Charge transfer with four strictly correlated electrons on 10 sites of a kagome lattice

A finite lattice model has four electrons, at most two per site. Along two unit vectors at 60°, the sites are A (2,0), B (0,1), C (1,1), D (2,1), E (2,2), F (4,2), G (2,3), H (3,3), J (2,4), K (1,5):

     A
  B C D
       E   F
        G H
         J
        K

The Coulomb pair energy 120/r is rounded to w = 120, 69, 60, 45, 40, 35, 33, 30, 28, 26 at squared distances r² = 1, 3, 4, 7, 9, 12, 13, 16, 19, 21. A pair on one site has w = 360. For 0 ≤ x ≤ 0.7 the mean occupations are ρ = A 0.2, B x, C 0.2, D 0.3, E 0.4, F 1.4 − x, G 0.4, H 0.7 − x, J 0.2 + x, K 0.2. A plan is a mixture of configurations (lists of occupied sites) with these means, and V(x) is the least mean repulsion of any plan.

The pair energies are
    A   B   C   D   E   F   G   H   J   K
A 360  69 120 120  60  35  40  33  30  26
B     360 120  60  45  26  35  28  28  26
C         360 120  69  33  45  35  33  30
D             360 120  45  60  45  40  33
E                 360  60 120  69  60  45
F                     360  69 120  60  40
G                         360 120 120  69
H                             360 120  60
J                                 360 120
K                                     360

Lower bounds. For a potential u on the sites, let c be the least of repulsion minus summed u over the 615 configurations. Averaging over a plan gives V(x) ≥ c + Σ u_i ρ_i(x), a line of slope u_B + u_J − u_F − u_H. Each u below is optimal at the stated x, and a configuration that attains c is in brackets.
1. At x = 0, u = (29, 0, 34, 71, 122, 438, 162, 251, 125, 46) has c = 377 − 840 = −463 (AEFH) and Σuρ = 970.6 − 564x, so V ≥ 507.6 − 564x.
2. At x = 0.7, u = (26, 0, 33, 47, 67, 31, 115, 93, 141, 67) has c = 322 − 282 = 40 (ABGJ) and Σuρ = 248.8 + 17x, so V ≥ 288.8 + 17x.
3. Lines 1 and 2 cross at x ≈ 0.38, where u = (26, 0, 31, 66, 86, 349, 135, 162, 99, 21) has c = 305 − 560 = −255 (AEFJ) and Σuρ = 745.6 − 412x, so V ≥ 490.6 − 412x.
4. Lines 1 and 3 cross at x ≈ 0.11, where u = (26, 0, 31, 68, 118, 381, 161, 194, 125, 45) has c = 305 − 650 = −345 (AEFJ) and Σuρ = 846.6 − 450x, so V ≥ 501.6 − 450x.
5. Lines 2 and 3 cross at x ≈ 0.47, where u = (26, 0, 32, 63, 83, 105, 132, 159, 97, 22) has c = 305 − 311 = −6 (AEFJ) and Σuρ = 398.6 − 167x, so V ≥ 392.6 − 167x.
6. Lines 1 and 4 cross at x ≈ 0.05, where u = (29, 0, 34, 71, 121, 384, 161, 197, 125, 45) has c = 377 − 731 = −354 (AEFH) and Σuρ = 856.2 − 456x, so V ≥ 502.2 − 456x.
7. Lines 3 and 4 cross at x ≈ 0.29, where u = (26, 0, 31, 68, 118, 381, 165, 194, 129, 49) has c = 305 − 654 = −349 (AEFJ) and Σuρ = 849.8 − 446x, so V ≥ 500.8 − 446x.
8. Lines 2 and 5 cross at x ≈ 0.56, where u = (26, 0, 33, 63, 83, 47, 131, 109, 104, 30) has c = 305 − 260 = 45 (AEFJ) and Σuρ = 285.2 − 52x, so V ≥ 330.2 − 52x.
9. Lines 5 and 8 cross at x ≈ 0.54, where u = (26, 0, 33, 63, 83, 96, 131, 158, 104, 30) has c = 305 − 309 = −4 (AEFJ) and Σuρ = 388.1 − 150x, so V ≥ 384.1 − 150x.

Upper bounds. At both ends, and wherever the highest line changes, a plan attains it:
x = 0: 0.2 EFFJ + 0.1 AEFH + 0.1 AFGH + 0.1 CFFG + 0.1 CFGH + 0.1 DFFH + 0.1 DFGH + 0.1 DFHK + 0.1 EFHK costs 0.2·660 + 0.1·377 + 0.1·417 + 0.1·609 + 0.1·422 + 0.1·735 + 0.1·459 + 0.1·343 + 0.1·394 = 507.6.
Lines 1 and 6, x = 5.4/108 = 0.05: 0.25 EFFJ + 0.2 DFHK + 0.1 AEFH + 0.1 AFGH + 0.1 CFFG + 0.1 CFGH + 0.1 DFGH + 0.05 BEFH costs 0.25·660 + 0.2·343 + 0.1·377 + 0.1·417 + 0.1·609 + 0.1·422 + 0.1·459 + 0.05·348 = 479.4.
Lines 6 and 4, x = 0.6/6 = 0.1: 0.2 DFHK + 0.2 EFFJ + 0.1 AEFJ + 0.1 AFGH + 0.1 BEFH + 0.1 CFFG + 0.1 CFGH + 0.1 DFGH costs 0.2·343 + 0.2·660 + 0.1·305 + 0.1·417 + 0.1·348 + 0.1·609 + 0.1·422 + 0.1·459 = 456.6.
Lines 4 and 7, x = 0.8/4 = 0.2: 0.2 BEFJ + 0.2 DFHK + 0.1 AEFJ + 0.1 AFGH + 0.1 CFFG + 0.1 CFGH + 0.1 DFGH + 0.1 EFFJ costs 0.2·279 + 0.2·343 + 0.1·305 + 0.1·417 + 0.1·609 + 0.1·422 + 0.1·459 + 0.1·660 = 411.6.
Lines 7 and 3, x = 10.2/34 = 0.3: 0.3 BEFJ + 0.2 DFHK + 0.1 AEFJ + 0.1 AFGH + 0.1 CFFG + 0.1 CFGH + 0.1 DFGJ costs 0.3·279 + 0.2·343 + 0.1·305 + 0.1·417 + 0.1·609 + 0.1·422 + 0.1·394 = 367.
Lines 3 and 5, x = 98/245 = 0.4: 0.3 BEFJ + 0.2 CFGH + 0.1 AEFJ + 0.1 AFGJ + 0.1 BDFJ + 0.1 DFGK + 0.1 DFHK costs 0.3·279 + 0.2·422 + 0.1·305 + 0.1·354 + 0.1·259 + 0.1·316 + 0.1·343 = 325.8.
Lines 5 and 9, x = 8.5/17 = 0.5: 0.3 BEFJ + 0.2 CFGJ + 0.1 AEFJ + 0.1 AFGK + 0.1 BDFJ + 0.1 BDGH + 0.1 DFHK costs 0.3·279 + 0.2·360 + 0.1·305 + 0.1·279 + 0.1·259 + 0.1·348 + 0.1·343 = 309.1.
Lines 9 and 8, x = 53.9/98 = 0.55: 0.3 BEFJ + 0.2 CFGJ + 0.15 BDFJ + 0.1 AFGK + 0.05 AEFJ + 0.05 AEHK + 0.05 BDGH + 0.05 BDHJ + 0.05 DFGK costs 0.3·279 + 0.2·360 + 0.15·259 + 0.1·279 + 0.05·305 + 0.05·293 + 0.05·348 + 0.05·321 + 0.05·316 = 301.6.
Lines 8 and 2, x = 41.4/69 = 0.6: 0.3 BEFJ + 0.2 BDFJ + 0.2 CFGJ + 0.1 AEHK + 0.1 AFGK + 0.1 BDGJ costs 0.3·279 + 0.2·259 + 0.2·360 + 0.1·293 + 0.1·279 + 0.1·343 = 299.
x = 0.7: 0.3 BEFJ + 0.2 BDFJ + 0.1 ABGJ + 0.1 AEJK + 0.1 BDGJ + 0.1 CFGJ + 0.1 CFGK costs 0.3·279 + 0.2·259 + 0.1·322 + 0.1·341 + 0.1·343 + 0.1·360 + 0.1·286 = 300.7.
Mixing neighbouring plans attains it in between, so V is exact throughout. Its greatest sag below its end-to-end chord is 63.57, and relative to that the largest gap was 63% with 2 lines, 27% with 3 or 4, 3.9% with 5 to 7 and 1.1% with 8.

At a kink two potentials are optimal, so their difference stops a combination of counts n from fluctuating:
x | slope | in every optimal plan
0.05 | −564 → −456 | 54n(FH) + n(EGK) = 109
0.1 | −456 → −450 | n(BGJK) = 1
0.2 | −450 → −446 | n(GJK) = 1
0.3 | −446 → −412 | 16n(ABC) + 15n(D) + 2n(K) + n(GJ) = 17, and also n(FHJ) = 2
0.4 | −412 → −167 | 4n(CK) + 3n(AB) + n(J) − 241n(F) = −237, and also n(F) = 1
0.5 | −167 → −150 | 8n(K) + 7n(J) + n(C) − n(GH) − 9n(F) = −2
0.55 | −150 → −52 | n(FH) = 1
0.6 | −52 → 17 | 53n(JK) + 16n(ABC) = 69
For any bias b between −412 and −167, V(x) − bx is least at x = 0.4.